Counting the levels of a harmonic trap with a Gaussian plug

In the continuum in three dimensions, H = −½∇² + V(r) (ħ = 1, unit mass), with V(r) = r²/2 + e^(−0.5r²). For E = 10, 8 and 5, limit the number N(ℓ) of levels below E with angular momentum ℓ, and the total Σ(2ℓ + 1)N(ℓ).

Limits and their constants are rounded outwards to the digits shown (lower ones down, upper ones up), before being turned into whole counts. The tables' limits and the percentages come from the printed numbers.

In t = ln r, N(ℓ) counts the levels of −d²/dt² − q below −λ², where λ = ℓ + ½ and q = r²(E − V)/0.5. At E = 10, q = 20r² − r⁴ − 2r²e^(−0.5r²), which peaks at r ≈ 3.2 and vanishes at 4.47. As q ≤ 99.87 ≤ 10.5², only ℓ ≤ 9 can count (Hardy). Each nodal interval needs its own share of ∫q₊^p dt, where q₊ = max(q, 0) (Bargmann for p = 1, otherwise Glaser–Martin–Grosse–Thirring):
∫q₊ dt ≈ 98.0001, times 1/2, gives N ≤ 49.01/λ
∫q₊² dt ≈ 6540.7, times 3/16, gives N ≤ 1227/λ³
∫q₊⁴ dt ≈ 4.4872×10⁷, times 945/8192, gives N ≤ 5177000/λ⁷
∫√q₊ dt ≈ 15.414, times 2/π, gives N ≤ 9.82, as V is monotonic (Calogero–Cohn)
Solvable wells in t, with y ∝ r^b, give both limits. Morse's c + A(2y − y²) has ⌈(√A − √(λ² − c))/|b| − ½⌉ levels. A negative count means none. Interval arithmetic proves:
(a) Aimed at ℓ = 6, y = (r/3.2)² allows q ≥ −11.25 + 110(2y − y²), so N ≥ ⌈4.744 − √(λ² + 11.25)/2⌉.
(b) Aimed at ℓ = 0, y = (r/3)² allows q ≥ −0.06 + 83(2y − y²), so N ≥ ⌈4.055 − √(λ² + 0.06)/2⌉.
(c) Aimed at ℓ = 6, y = (r/3.2)² allows q ≤ 0.6 + 100(2y − y²), so N ≤ ⌈4.500 − √(λ² − 0.6)/2⌉ for λ² > 0.6.
(d) Aimed at ℓ = 0, y = (r/3.3)² allows q ≤ 110(2y − y²), so N ≤ ⌈4.745 − λ/2⌉.
The table has the three integral limits that depend on λ, which are to be rounded down, and the lettered ones, which are to be rounded up. Then come the range that all the limits prove, Calogero and Cohn's included, and the true N from a validated node count.
ℓ | p=1 | p=2 | p=4 | (a) | (b) | (c) | (d) | proved | N
0 | 98.1 | 9820 | 663000000 | 3.04 | 3.77 | none | 4.50 | 4–5 | 5
1 | 32.7 | 364 | 303000 | 2.90 | 3.29 | 3.86 | 3.995 | 4 | 4
2 | 19.7 | 78.6 | 8490 | 2.65 | 2.79 | 3.32 | 3.50 | 3–4 | 4
3 | 14.1 | 28.7 | 805 | 2.32 | 2.30 | 2.80 | 2.995 | 3 | 3
4 | 10.9 | 13.5 | 139 | 1.93 | 1.80 | 2.29 | 2.50 | 2–3 | 3
5 | 8.92 | 7.38 | 34.1 | 1.52 | 1.30 | 1.78 | 1.995 | 2 | 2
6 | 7.54 | 4.47 | 10.6 | 1.08 | 0.80 | 1.28 | 1.50 | 2 | 2
7 | 6.54 | 2.91 | 3.88 | 0.63 | 0.30 | 0.78 | 0.995 | 1 | 1
8 | 5.77 | 1.998 | 1.62 | 0.17 | −0.20 | 0.27 | 0.50 | 1 | 1
9 | 5.16 | 1.44 | 0.75 | −0.30 | −0.70 | −0.23 | −0.005 | 0 | 0
The total, 165, is bracketed by 4 + 12 + 15 + 21 + 18 + 22 + 26 + 15 + 17 = 150 and 5 + 12 + 20 + 21 + 27 + 22 + 26 + 15 + 17 = 165. For ℓ ≤ 9, Bargmann alone allows 926, and all the integrals 401. Numerically, as λ rises from ½, N drops at λ ≈ 0.82, 2.85, 4.90, 6.95 and 8.98. These have Σλ ≈ 24.50 and Σλ³ ≈ 1201, which are 50% and 98% of their Lieb–Thirring limits, 49.01 and 1227.

At E = 8, q = 16r² − r⁴ − 2r²e^(−0.5r²), which peaks at r ≈ 2.8 and vanishes at 4.00. As q ≤ 63.71 ≤ 8.5², only ℓ ≤ 7 can count. The integrals are about 62.001, 2636.6, 7358600 and 12.234, so N ≤ 31.01/λ, 494.4/λ³, 848900/λ⁷ and 7.79.
(a) Aimed at ℓ = 0, y = (r/2.8)² allows q ≥ −1.13 + 62(2y − y²), so N ≥ ⌈3.437 − √(λ² + 1.13)/2⌉.
(b) Aimed at ℓ = 5, y = (r/2.8)² allows q ≤ 5.56 + 59(2y − y²), so N ≤ ⌈3.341 − √(λ² − 5.56)/2⌉ for λ² > 5.56.
(c) Aimed at ℓ = 0, y = (r/3)² allows q ≤ 68(2y − y²), so N ≤ ⌈3.624 − λ/2⌉.
ℓ | p=1 | p=2 | p=4 | (a) | (b) | (c) | proved | N
0 | 62.1 | 3960 | 109000000 | 2.84 | none | 3.38 | 3–4 | 4
1 | 20.7 | 147 | 49700 | 2.51 | none | 2.88 | 3 | 3
2 | 12.5 | 31.7 | 1400 | 2.07 | 2.93 | 2.38 | 3 | 3
3 | 8.86 | 11.6 | 132 | 1.60 | 2.05 | 1.88 | 2 | 2
4 | 6.90 | 5.43 | 22.8 | 1.12 | 1.43 | 1.38 | 2 | 2
5 | 5.64 | 2.98 | 5.58 | 0.63 | 0.86 | 0.88 | 1 | 1
6 | 4.78 | 1.81 | 1.74 | 0.14 | 0.32 | 0.38 | 1 | 1
7 | 4.14 | 1.18 | 0.64 | −0.36 | −0.21 | −0.12 | 0 | 0
The total, 84, is bracketed by 3 + 9 + 15 + 14 + 18 + 11 + 13 = 83 and 4 + 9 + 15 + 14 + 18 + 11 + 13 = 84.

At E = 5, q = 10r² − r⁴ − 2r²e^(−0.5r²), which peaks at r ≈ 2.3 and vanishes at 3.16. As q ≤ 24.2 ≤ 5.5², only ℓ ≤ 4 can count. The integrals are about 23.014, 369.91, 148460 and 7.4130, so N ≤ 11.51/λ, 69.36/λ³, 17130/λ⁷ and 4.72.
(a) Aimed at ℓ = 3, y = (r/2.2)² allows q ≥ −2.61 + 26(2y − y²), so N ≥ ⌈2.049 − √(λ² + 2.61)/2⌉.
(b) Aimed at ℓ = 0, y = (r/2.1)² allows q ≥ −0.33 + 20(2y − y²), so N ≥ ⌈1.736 − √(λ² + 0.33)/2⌉.
(c) Aimed at ℓ = 0, y = (r/2.3)² allows q ≤ 25(2y − y²), so N ≤ ⌈2.000 − λ/2⌉.
ℓ | p=1 | p=2 | p=4 | (a) | (b) | (c) | proved | N
0 | 23.1 | 555 | 2200000 | 1.20 | 1.35 | 1.75 | 2 | 2
1 | 7.68 | 20.6 | 1010 | 0.94 | 0.93 | 1.25 | 1–2 | 2
2 | 4.61 | 4.44 | 28.1 | 0.56 | 0.45 | 0.75 | 1 | 1
3 | 3.29 | 1.62 | 2.67 | 0.12 | −0.04 | 0.25 | 1 | 1
4 | 2.56 | 0.77 | 0.46 | −0.35 | −0.54 | −0.25 | 0 | 0
The total, 20, is bracketed by 2 + 3 + 5 + 7 = 17 and 2 + 6 + 5 + 7 = 20.